Stark shift of bromocyclobutane at 15 kV/cm

Treat bromocyclobutane (SMILES BrC1CCC1), in one puckered conformation, as a rigid rotor with principal axes a, b and c, ignoring nuclear spin and any torsion or inversion (whose tunnelling can average away a component of a real dipole). Its calculated dipole (B3LYP/def2-SVPD) is 2.42 D along the a axis and 0.37 D along the c axis. With no angular momentum about the field, a state is a function of the field's direction n = (x, y, z) in the frame (a, b, c). In GHz, with its rounded rotational constants, a coupling of 0.5034 per D·kV/cm and L = −i n×∇ on the unit sphere,

H = 9.93 L_x² + 1.6 L_y² + 1.47 L_z² − 18.3x − 2.8z.

Bound its lowest eigenvalue E, and how well 15 kV/cm orients the dipole. All claims are about this model, not about experiment.

Bounds, including derived ones and any figure marked "at least", are rounded outwards (lower ones down, upper ones up), and the field term's minimum is rounded down. Gaps and percentages come from the printed bounds.

The field term alone gives E ≥ −18.5130. To use the kinetic energy, take Barta's bound E ≥ min Hψ/ψ with ψ = exp(k·n). The linear part of this local energy is (3.07k_x − 18.3)x + (11.53k_z − 2.8)z, when k_y = 0, and the rest is −9.93(n×k)_x² − 1.6(n×k)_y² − 1.47(n×k)_z². Cancelling the linear part, with k ≈ (5.96, 0, 0.243), proves E ≥ −57.0, worse than before. The better choice k = (2.14, 0, 0.165) has

Hψ/ψ ≈ −11.7302x − 0.8976z − 0.0436x² + 1.1299xz − 7.0024y² − 7.3274z².

Add 7.377(x² + y² + z² − 1), which is zero, and complete the squares:

7.333(x + 0.07704z − 0.7998)² + 0.3746y² + 0.006116(z + 0.5013)² − 12.0693.

Done in exact fractions, this gives E ≥ −12.070.

From above, k = (2.4, 0, 0.17) has |⟨n⟩| = coth 2|k| − 1/(2|k|) = 0.7923196, with |k| = 2.406013, and energy (0.7923196/2.406013)(1.535·2.4² + 5.765·0.17² − 18.3·2.4 − 2.8·0.17). Hence E ≤ −11.653.

For a convergent ladder, keep the spherical harmonics up to J, and within the rest replace the field term by its minimum, about −18.5130. That lowers H and leaves only shell J + 1 coupled; higher shells lie above 1.47(J + 2)(J + 3) − 18.5130. At J = 0 the coupled levels solve E = −18.3²/[3(−15.44 − E)] − 2.8²/[3(−6.98 − E)], the rest of shell 1 lies at −7.11, and the bound is the least of all these.

J | lower | Ritz (upper) | gap/|E| | time
0 | −21 | 0 | 180% | 5 ms
1 | −16.5 | −9.2 | 63% | 6 ms
2 | −12.4 | −11.3 | 9.4% | 5 ms
3 | −11.699 | −11.648 | 0.44% | 6 ms
4 | −11.6769 | −11.6752 | 0.015% | 7 ms
5 | −11.676355 | −11.676326 | 0.00025% | 8 ms
6 | −11.676348 | −11.676347 | 8.6×10⁻⁶% | 10 ms

So the exponentials miss E by 3.4% from below and 0.20% from above, and the ladder passes them at J = 3 and J = 4. Second-order perturbation theory, −(18.3²/3.07 + 2.8²/11.53)/3 = −36.6, is too low by at least 24. Harmonic libration about the field, with quanta 7.697 and 7.848, gives half their sum less 18.5130, or −10.74, too high by at least 0.93. Taken alone, the dipole along a gives [−11.596, −11.595] and the dipole along c gives [−0.22408, −0.22407]; their sum is too low by at least 0.14.

E is concave in the field, and its slope against the relative field is −√(18.3² + 2.8²)⟨cos⟩, for the angle between dipole and field. At 14.85 and 15.15 kV/cm it is at least −11.52996 and −11.82294, against at most −11.67634 midway. So (−11.52996 + 11.67634)/0.01 ≤ √(18.3² + 2.8²)⟨cos⟩ ≤ (−11.67634 + 11.82294)/0.01, and for bromocyclobutane ⟨cos⟩ lies in [0.7906, 0.7919]. The last Ritz state has ⟨n⟩ = (0.792, 0, 0.057), uncertified, for a dipole along (0.988, 0, 0.151). The next eigenvalue of this H, 3.07 above E without a field, lies in [1.234390, 1.234418] by the last row's matrices, which is 12.9107 to 12.9108 above it.

Gaps and ratios use the printed bounds unless stated. Intermediate decimals and uncertified values are each rounded from full precision. The comparisons with E use the table's best bounds, which are tighter than the worked exponentials'.